Entropy of the hard-core lattice gas on the dual bow-tie lattice

The infinite dual bow-tie lattice has sites A, B and C in each cell (x,y). The bonds are A–B, A–B(1,0), A–C(0,−1), B–C, B–C(−1,0) and their translates, where a bare letter means cell 0. Each site holds n = 0 or 1 particles. The Boltzmann weight has a factor (1 − nᵢnⱼ) for each bond. Z sums these weights on a box of N sites with free boundaries. Bound p = lim (ln Z)/N, the entropy per site.

Bounds are rounded outwards (lower ones down, upper ones up). Gaps and percentages come from the printed numbers.

Label sublattices by y mod 2, and give the states 0, 1 independent probabilities (1/2, 1/2) on A₀, B₁ and C₀; (1, 0) on A₁, B₀ and C₁, which breaks no exclusion. No state has an entropy above p, so p ≥ 0.3465.

Order the sites by y, then x, then letter, and write the weight as a product of one factor W per site, which depends on that site and on a few earlier ones, its shield. Summing over the last site turns its W into a number R(shield), and so on backwards, so each site multiplies Z by between min R and max R. Moving a positive factor from some sites in one W to their translates in another leaves p unchanged, and can make R more even. Each site is numbered 0, and its shield 1, 2, … is the first k of its list, but always includes those before the semicolon, with which it interacts.
A: C(0,−1); C(−1,0), A(−1,0), C(1,−1), C(2,−1), C(3,−1), C(−2,0), C(4,−1), C(−3,0), C(5,−1)
B: A, C(−1,0), A(−1,0); C(1,−1), C(2,−1), C(−2,0), C(3,−1), C(−3,0), C(4,−1), C(−4,0)
C: B; A, C(1,−1), C(−1,0), C(2,−1), C(−2,0), C(3,−1), C(−3,0), C(4,−1), C(−4,0)
States that break an exclusion within the shield cannot occur, and are left out.

With nothing moved, only the sites that interact with site 0 matter.
A: W = (1 − n₀n₁), so R(0) = 2, R(1) = 1.
B: W = (1 − n₀n₁)(1 − n₀n₂)(1 − n₀n₃), so R(000) = 2, and otherwise R = 1.
C: W = (1 − n₀n₁), so R(0) = 2, R(1) = 1.
Hence 1 × 1 × 1 ≤ e^(3p) ≤ 2 × 2 × 2, and 0.000 ≤ p ≤ 0.694.

At k = 1, move factors from 1 of A to 0 of C; 1 of B to 0 of A; 3 of B to 0 of A; 2 of B to 0 of C and 1 of C to 0 of B.
A: W = (1 − n₀n₁) · (12/7)^n₁ · (11/13)^(2n₀), so R(0) = 1 + 121/169 = 290/169, R(1) = 12/7.
B: W = (1 − n₀n₁)(1 − n₀n₂)(1 − n₀n₃) · (13/11)^(n₁ + n₂ + n₃) · (2/3)^n₀, so R(000) = 1 + 0.667 = 1.667, R(001) = R(010) = R(100) = 1.182, R(011) = R(101) = R(110) = 1.397, R(111) = 1.651.
C: W = (1 − n₀n₁) · (7/12)^n₀ · (11/13)^n₀ · (3/2)^n₁, so R(0) = 1 + 77/156 = 233/156, R(1) = 3/2.
Hence, rounding outwards, 12/7 × 1.181 × 233/156 ≤ e^(3p) ≤ 290/169 × 1.667 × 3/2, and 0.368 ≤ p ≤ 0.486.

At k = 2, move factors from 1 of A to 0 of C; 1 of B to 0 of A; 3 of B to 0 of A; 2 of B to 0 of C; 2 of C to 0 of A; 1 of C to 0 of B and 2,3 of B to 0,2 of C.
A: W = (1 − n₀n₁) · (5/3)^n₁ · (10/13)^(2n₀) · (11/10)^n₀, so R(00) = R(01) = 1 + 110/169 = 279/169, R(10) = R(11) = 5/3.
B: W = (1 − n₀n₁)(1 − n₀n₂)(1 − n₀n₃) · (13/10)^(n₁ + n₂ − n₂n₃ + n₃) · (11/16)^n₀, so R(000) = 1 + 11/16 = 27/16, R(101) = R(110) = R(111) = 169/100, and otherwise R = 13/10.
C: With the exclusion already obeyed on 1–2, W = (1 − n₀n₁) · (3/5)^n₀ · (10/13)^(n₀ − n₀n₂) · (10/11)^n₂ · (16/11)^n₁, so R(00) = 1 + 6/13 = 19/13, R(01) = R(10) = 10/11 + 6/11 = 16/11.
Hence 279/169 × 13/10 × 16/11 ≤ e^(3p) ≤ 5/3 × 169/100 × 19/13, and 0.379 ≤ p ≤ 0.472.

Next, arbitrary moved factors are optimized for each side separately, the lower one by a local search. The upper bound is then the Markov entropy decomposition, which replaces the entropy per site by that of a site given its shield. Gaps are relative to Δ ≈ 0.429, the midpoint of the best bounds.
k | shield states | p ≥ | p ≤ | gap/Δ | time
1 | 12 | 0.396 | 0.482 | 20% | 0.1 s
2 | 15 | 0.409 | 0.456 | 11% | 0.09 s
3 | 22 | 0.419 | 0.436 | 4.0% | 0.06 s
4 | 42 | 0.4276 | 0.4307 | 0.72% | 0.07 s
6 | 168 | 0.42909 | 0.42968 | 0.14% | 0.1 s
8 | 672 | 0.42935 | 0.42946 | 0.026% | 0.9 s
10 | 2,688 | 0.429401 | 0.429421 | 0.0047% | 19 s

Adding C(1,−1) for A, C(1,−1) for B and C(−1,0) for C at k = 4 divides the gap by 5.5, while adding C(−1,0) for A and A for C at k = 2 removes 45% of it. The Bethe approximation, 0.4271, lies 0.54% of Δ below the best lower bound. At k = 6, the upper bound is 0.694 with nothing moved, 0.4813 with one-site factors, 0.4402 with pairs, 0.42978 with triples and 0.42968 with four-site factors, as with all factors.

The local distribution that attains the k = 10 upper bound has, uncertified, ⟨nᵢ⟩ = 0.241, against 0.250 in the product state. With an added weight w^(nᵢ) for each site, the bounds on p are these.
w | product state ≥ | k = 6 ≥ | k = 6 ≤
4/5 | 0.195 | 0.37759 | 0.37789
7/8 | 0.209 | 0.39779 | 0.39818
10/11 | 0.215 | 0.40660 | 0.40705
1 | 0.346 | 0.42909 | 0.42968
11/10 | 0.370 | 0.45231 | 0.45308
8/7 | 0.380 | 0.46182 | 0.46268
5/4 | 0.405 | 0.4845 | 0.4857